Two-electron density-matrix bounds for singlet VP, (8e, 9o)

The bond length is set to 2.02 Å. H is the Coulomb Hamiltonian of 8 electrons in the 9 natural orbitals of a ¹A₂ CASSCF/cc-pVTZ solution, with 15 inner orbitals (9 a₁, 3 b₁, 3 b₂) kept full. This finite model is defined by its integrals in double precision, and its lower bounds say nothing about the continuum.

Orbitals (C2v labels; main atomic weights; outer means beyond the valence shells):
1 (a₁): σ; P 3p 65%, V 3d 33%
2 (b₁), 3 (b₂): π; P 3p 56%, V 3d 42%
4 (a₁): V 4sσ
5 (a₂): V 3dδ
6 (b₁), 7 (b₂): π*; V 3d 57%, P 3p 41%
8 (a₁): σ*; V 3d 54%, P 3p 33%
9 (a₁): outer P dσ

The determinant Φ with occupations |222020000⟩ lies at −1283.2878 hartree. E is H's lowest singlet eigenvalue, in millihartree (mEh) from there, and −E will be called the correlation energy. How closely does each positivity condition bound E, and what does it forbid?

Energy bounds are rounded outwards (lower ones down, upper ones up). The gaps and percentages that follow come from the printed numbers.

⟨H⟩ is linear in the one- and two-electron density matrices (the moments), so its minimum under conditions that every state obeys is a lower bound, here certified in interval arithmetic. The minimizing moments are called the optimum. With annihilators a, occupations n = a†a and their total N, ⟨B†B⟩ ≥ 0 for any linear combination B of monomials aa (D), a†a† (Q) or a†a (G). For aaa (T1) or a†aa (T2), the three-electron terms cancel in ⟨B†B + BB†⟩ ≥ 0. The moments are spin-invariant, and obey the sum rules ⟨X(N − 8)⟩ = ⟨XS_z⟩ = 0 for X = 1 or a†a. So the 8 electrons form 10 singlet and 18 triplet pairs, and the 10 holes 15 and 30. The 498 distinct moments fill blocks of these sizes.
operators | A₁ | A₂ | B₁ | B₂
D, Q, spin 0 | 17 | 8 | 10 | 10
D, Q, spin 1 | 8 | 8 | 10 | 10
G, spin 0 | 25 | 16 | 20 | 20
G, spin 1 | 25 | 16 | 20 | 20
T1, spin 1/2 | 64 | 56 | 60 | 60
T1, spin 3/2 | 16 | 24 | 22 | 22
T2, spin 1/2 | 196 | 169 | 182 | 182
T2, spin 3/2 | 80 | 80 | 82 | 82

Full CI (1,296 ¹A₂ functions) gives a state Ψ with the leading weights |222110000⟩ 0.746, |202112000⟩ 0.030, |220110200⟩ 0.030, |211111100⟩ 0.028, |112111010⟩ 0.026, |121110110⟩ 0.026 and occupations 1.864, 1.810, 1.810, 1.000, 0.999, 0.189, 0.189, 0.132, 0.006. By symmetry Φ has no weight in it, so the correlation energy here includes a change of configuration. Ψ proves E ≤ −350.68 and is numerically exact, so a lower bound's gap to that is its own slack.

In the ladder, Pauli caps each spin orbital at one electron. An eigenvalue is the least value of a condition's mean square over B with coefficients of norm 1, and the last column has those below −10⁻⁵ of the next two conditions, at each optimum.
conditions | E ≥ | gap | gap over −E | seconds | eigenvalues
D | −3442 | 3091.32 | 882% | 0.2 | Q −2.3, G −7.0
D+Pauli | −3426 | 3075.32 | 877% | 0.2 | Q −1.0, G −4.4
DQ | −2587 | 2236.32 | 638% | 0.3 | G −3.0, T1 −0.50
DG | −382.0 | 31.32 | 8.9% | 0.4 | Q −0.10, T1 −0.11
DQG | −379.0 | 28.32 | 8.1% | 0.4 | T1 −0.042, T2 −0.058
DQG+T1 | −369.61 | 18.93 | 5.4% | 1.2 | T2 −0.020
DQG+T2 | −356.36 | 5.68 | 1.6% | 6.7 | T1 −0.00054
DQG+T1+T2 | −356.33 | 5.65 | 1.6% | 7.9 | –

The D+Pauli optimum violates Q, for example on orbital 1 [σ]. For B = a†₁↑a†₁↓, B†B = (1−n₁↑)(1−n₁↓) = 1 − n₁↑ − n₁↓ + n₁↑n₁↓ has the mean 0.027 in Ψ, but −0.368 in that optimum. In all, Q closes 27% of the D+Pauli gap. Imposing this inequality alone gives E ≥ −3422, or 0.5% of the gain from Q.

The DQ optimum violates G, for example on orbitals 1 [σ] and 5 [V 3dδ]. For B = a†₅↑a₁↓, B†B = n₁↓(1−n₅↑) = n₁↓ − n₁↓n₅↑ has the mean 0.463 in Ψ, but −0.505 in that optimum. In all, G closes 99% of the DQ gap. Imposing this inequality alone gives E ≥ −2581, or 0.3% of the gain from G. All of G on these 2 orbitals gives E ≥ −2580, or 0.3% of that gain.

The DG optimum violates Q, for example on orbitals 2 [π] and 5 [V 3dδ]. Take B₁ = a†₂↑a†₂↓ and B₂ = a†₅↑a†₅↓.
rounded mean of | Ψ | DG
B₁†B₁ = (1−n₂↑)(1−n₂↓) = 1 − n₂↑ − n₂↓ + n₂↑n₂↓ | 0.047 | 0.059
B₂†B₂ = (1−n₅↑)(1−n₅↓) = 1 − n₅↑ − n₅↓ + n₅↑n₅↓ | 0.002 | −0.003
B₁†B₂ = a₂↓a₂↑a†₅↑a†₅↓ = a†₅↑a†₅↓a₂↓a₂↑ | 0.000 | −0.050
The last column's −0.003 for B₂ is already impossible, and the cross term makes it worse. For B = B₁ + B₂, ⟨B†B⟩ = 0.059 − 0.003 − 2×0.050 = −0.044, against 0.049 in Ψ. In all, Q closes 9.6% of the DG gap. Imposing this 2×2 block alone gains next to nothing. All of Q on these 2 orbitals gains next to nothing.

The DQG optimum violates T1, for example on orbitals 5 [V 3dδ] and 7 [π*]. For B = a₇↑a₅↓a₅↑ (braces are anticommutators), {B†, B} = n₅↑n₅↓n₇↑ + (1−n₅↑)(1−n₅↓)(1−n₇↑) = 1 − n₅↑ − n₅↓ − n₇↑ + n₅↑n₅↓ + n₅↑n₇↑ + n₅↓n₇↑ has the mean 0.001 in Ψ, but −0.016 in that optimum. In all, T1 closes 33% of the DQG gap. Imposing this inequality alone gives E ≥ −378.8, or 2.1% of the gain from T1. All of T1 on these 2 orbitals gives E ≥ −378.8, or 2.1% of that gain.

The DQG optimum violates T2, for example on orbitals 3 [π] and 5 [V 3dδ]. For B = a†₃↓a₅↓a₅↑, {B†, B} = (1−n₃↓)n₅↑n₅↓ + n₃↓(1−n₅↑)(1−n₅↓) = n₃↓ − n₃↓n₅↑ − n₃↓n₅↓ + n₅↑n₅↓ has the mean 0.002 in Ψ, but −0.016 in that optimum. In all, T2 closes 80% of the DQG gap. Imposing this inequality alone gains next to nothing. All of T2 on these 2 orbitals gives E ≥ −378.8, or 0.9% of the gain from T2.

The DQG+T1 optimum violates T2, for example on orbitals 8 [σ*] and 9 [outer P dσ]. For B = a†₉↓a₉↑a₈↑, {B†, B} = n₈↑n₉↑(1−n₉↓) + (1−n₈↑)(1−n₉↑)n₉↓ = n₉↓ + n₈↑n₉↑ − n₈↑n₉↓ − n₉↑n₉↓ has the mean 0.0006 in Ψ, but −0.0004 in that optimum. In all, T2 closes 70% of the DQG+T1 gap. Imposing this inequality alone gives E ≥ −369.58, or 0.2% of the gain from T2. All of T2 on these 2 orbitals gives E ≥ −369.58, or 0.2% of that gain.

The optima's moments, here and above, are uncertified. In this selection, n with no arrow counts both spins, and S is an orbital's spin.
rounded mean of | Ψ | DQG+T1+T2 | DQG+T1 | DQG | DQ
n₁ | 1.864 | 1.848 | 1.837 | 1.840 | 0.957
n₂, n₃ | 1.810 | 1.794 | 1.775 | 1.776 | 1.002
n₄ | 1.000 | 1.000 | 1.018 | 0.994 | 0.876
n₅ | 0.999 | 1.001 | 0.986 | 1.002 | 1.000
n₆, n₇ | 0.189 | 0.205 | 0.221 | 0.223 | 0.998
n₈ | 0.132 | 0.146 | 0.154 | 0.156 | 0.948
n₉ | 0.006 | 0.007 | 0.010 | 0.011 | 0.219
a†₆↑a†₆↓a₂↓a₂↑ | −0.180 | −0.185 | −0.207 | −0.226 | −0.002
a†₈↑a†₈↓a₁↓a₁↑ | −0.128 | −0.131 | −0.156 | −0.158 | −0.117
a†₉↑a†₉↓a₁↓a₁↑ | −0.038 | −0.039 | −0.055 | −0.058 | 0.028
S₄·S₅ | −0.689 | −0.651 | −0.666 | −0.694 | 0.007
S₁·S₈ | −0.045 | −0.044 | −0.044 | −0.053 | 0.002

So −356.33 ≤ E ≤ −350.68.